One proton and seven neutrons in the 0f7/2 shell with pairing and a quadrupole force: bounds on the lowest T = 3 level

One proton and seven neutrons occupy one j = 7/2 orbit, a finite basis of 16 states, as in the simplest model of ⁴⁸Sc on a ⁴⁰Ca core. In MeV,
H = −1.5 n₀ − 0.81 n₁ − 0.47 n₂ − 0.05 n₃ + 0.33 n₄ + 0.52 n₅ + 0.33 n₆ − 0.47 n₇,
where n_J counts the pairs of angular momentum J = 0, …, 7 (isospin 1 for even J, 0 for odd). The pair energies are those of a quadrupole–quadrupole attraction, rounded, with a further 0.5 MeV of attraction for J = 0. Bound E, the lowest of the seven levels with isospin T = 3 and any total spin I.

Bounds are rounded outwards (lower ones down, upper ones up), and the certificate's collected terms down. Gaps and percentages come from the printed numbers.

⟨H⟩ depends only on the mean n_J ≥ 0, so minimizing it under any conditions that every state obeys bounds E from below. There are 8·7/2 = 28 pairs, so E ≥ 28·(−1.5) = −42. Written as a sum over pairs, T² fixes Y = n₀ + n₂ + n₄ + n₆ at T(T + 1)/2 + 3·8·6/8 = 24. These sum rules give −39.24, at n₀ = 24 and n₁ = 4.

The square of the rank-k multipole operator (k = 1, …, 7) can't be negative. Recoupled into pairs, it is G_k = 8 + 2 Σ R_k(J) n_J ≥ 0, with R_k(J) = −8(−1)^J{7/2 7/2 J; 7/2 7/2 k} (a 6j symbol). The isovector one (k ≥ 1) is G′_k = 24 + 2 (Σ_(J even) − 3 Σ_(J odd)) R_k(J) n_J ≥ 0. The SO(5) quasi-spin Casimir gives n₀ = [(8 − v)(14 − v)/4 + t(t + 1) − 12]/8 at seniority v and reduced isospin t. State counting allows (v, t) = (2, 1) and (2, 0), with n₀ = 1 and 3/4, so 3/4 ≤ n₀ ≤ 1.

Of these 16 inequalities the minimum violates nine. Each step imposes the violated one that raises the bound most. Only the closest runners-up are named, and bounds come from the unrounded minima.
1. G₇ = 8 − (12870 n₀ − 10010 n₁ + 6006 n₂ − 2730 n₃ + 910 n₄ − 210 n₅ + 30 n₆ − 2 n₇)/6435 is −304/9 there. Imposing G₇ ≥ 0 gives E ≥ −8.27, at n₀ ≈ 7.07, n₁ = 4 and n₆ ≈ 16.93. In its place, G₁ (which was −47) would give −14.70, n₀ ≤ 1 would give −15.55 and G′₇ (which was −43) would give −15.87.
2. G′₇ = 24 − (12870 n₀ + 30030 n₁ + 6006 n₂ + 8190 n₃ + 910 n₄ + 630 n₅ + 30 n₆ + 6 n₇)/6435 is −8.89 there. Imposing G′₇ ≥ 0 gives E ≥ −5.74, at n₀ ≈ 5.96, n₁ ≈ 2.57, n₆ ≈ 18.04 and n₇ ≈ 1.43. In its place, G₃ (which was −29) would give −6.98, G₁ (which was −2.3) would give −7.51 and n₀ ≤ 1 would give −7.59.
3. G₃ = 8 − (462 n₀ + 286 n₁ + 22 n₂ − 186 n₃ − 202 n₄ + 6 n₅ + 238 n₆ − 98 n₇)/231 is −25.1 there. Imposing G₃ ≥ 0 gives E ≥ −4.59, at n₁ ≈ 2.57, n₂ ≈ 12.19, n₄ ≈ 4.15, n₆ ≈ 7.66 and n₇ ≈ 1.43. In its place, n₀ ≤ 1 would give −5.19.
4. G₁ = 8 − (126 n₀ + 118 n₁ + 102 n₂ + 78 n₃ + 46 n₄ + 6 n₅ − 42 n₆ − 98 n₇)/63 is −12 there. Imposing G₁ ≥ 0 gives E ≥ −1.86, at n₀ ≈ 4.10, n₁ ≈ 1.15, n₄ ≈ 10.98, n₆ ≈ 8.92 and n₇ ≈ 2.85. In its place, G₆ (which was −5.0) would give −4.42.
5. Imposing n₀ ≤ 1 gives E ≥ −1.80, at n₀ = 1, n₁ = 23/24, n₂ ≈ 7.11, n₄ ≈ 5.75, n₆ ≈ 10.15 and n₇ = 73/24. In its place, G₅ (which was −12) would give −1.82.
Now all 16 hold, and G′₇ is no longer tight. For a certificate, subtract the conditions with rounded multipliers, collect terms, and give all 28 pairs the lowest coefficient:
H ≥ H − 0.5037 G₇ − 0.20393 G₃ − 0.22878 G₁ − 0.017123 (1 − n₀) − 1.3025 (Y − 24)
≥ 23.7515 − 0.9126 n₀ − 0.9126 n₁ − 0.9126 n₂ − 0.1447 n₃ − 0.9126 n₄ + 0.5306 n₅ − 0.9126 n₆ − 0.9126 n₇
≥ 23.7515 − 28·0.9126 ≥ −1.81. The unrounded certificate, which isn't printed, proves the stronger −1.80.
Leaving out one group at a time, the linear program falls to −3.00 without the odd-rank G_k and to −1.82 without seniority, and can spare the G′_k or the even-rank G_k.

Trial states in this sector bound E from above. The best T = 3 vector in 8 determinants (10 ms), with n_J ≈ 0.75, 0.39, 4.70, 0.89, 7.37, 0.88, 11.17, 1.84, gives E ≤ 2.02. The best vector's excess of 3.83 MeV over −1.81 comes from the certificate's terms (multiplier times value in the unrounded state), led by 1.4432·0.876 for n₅ (33%), 0.5037·2.03 for G₇ (27%), 0.7679·0.886 for n₃ (18%), 0.22878·1.90 for G₁ (11%) and 0.20393·1.97 for G₃ (10%). The other 1% is rounding and smaller terms.

For O of the form a†a†a† (T1) or a†a†a (T2), the three-body terms of O†O + OO† ≥ 0 cancel, which leaves 37 matrix conditions on the n_J, of size ≤ 8. Step 5 violates 15, above all T2 at rank 9/2 and isospin 1/2. That one implies 8 n₀ + 67 n₁ − 36 n₂ + 163 n₃ − 8 n₄ + 64 n₅ + 20 n₆ − 59 n₇ ≥ 0, where step 5 has −206, and this cut alone gives −0.76. With all 37, a minimum (uncertified) has n_J ≈ 1.00, 0.65, 5.73, 0.60, 6.78, 0.65, 10.49, 2.10.
conditions | E ≥ | gap | time
sum rules | −39.24 | 2043% | <1 ms
linear program | −1.80 | 189% | 2 ms
+ T1 | 0.08 | 96% | 30 ms
+ T2 | 0.30 | 85% | 70 ms
Gaps to the upper bound are shares of the 2.02 MeV spread of the pair energies. So 0.30 ≤ E ≤ 2.02 MeV, with the lower bound from the T2 row, whose own certificate isn't printed.

With one proton, other numbers of neutrons and the least isospin that each allows, the two lower bounds and the upper one are:
neutrons | levels | linear program | + T1, T2 | E ≤
5 | 38 | −3.70 | −2.80 | −0.80
6 | 21 | −2.96 | −1.89 | −0.34
7 | 7 | −1.80 | 0.30 | 2.02
8 | 1 | 2.45 | 2.72 | 3.33
The second difference E(6) + E(8) − 2E(7) is therefore between −3.21 and 2.39 MeV. Its sign is left open.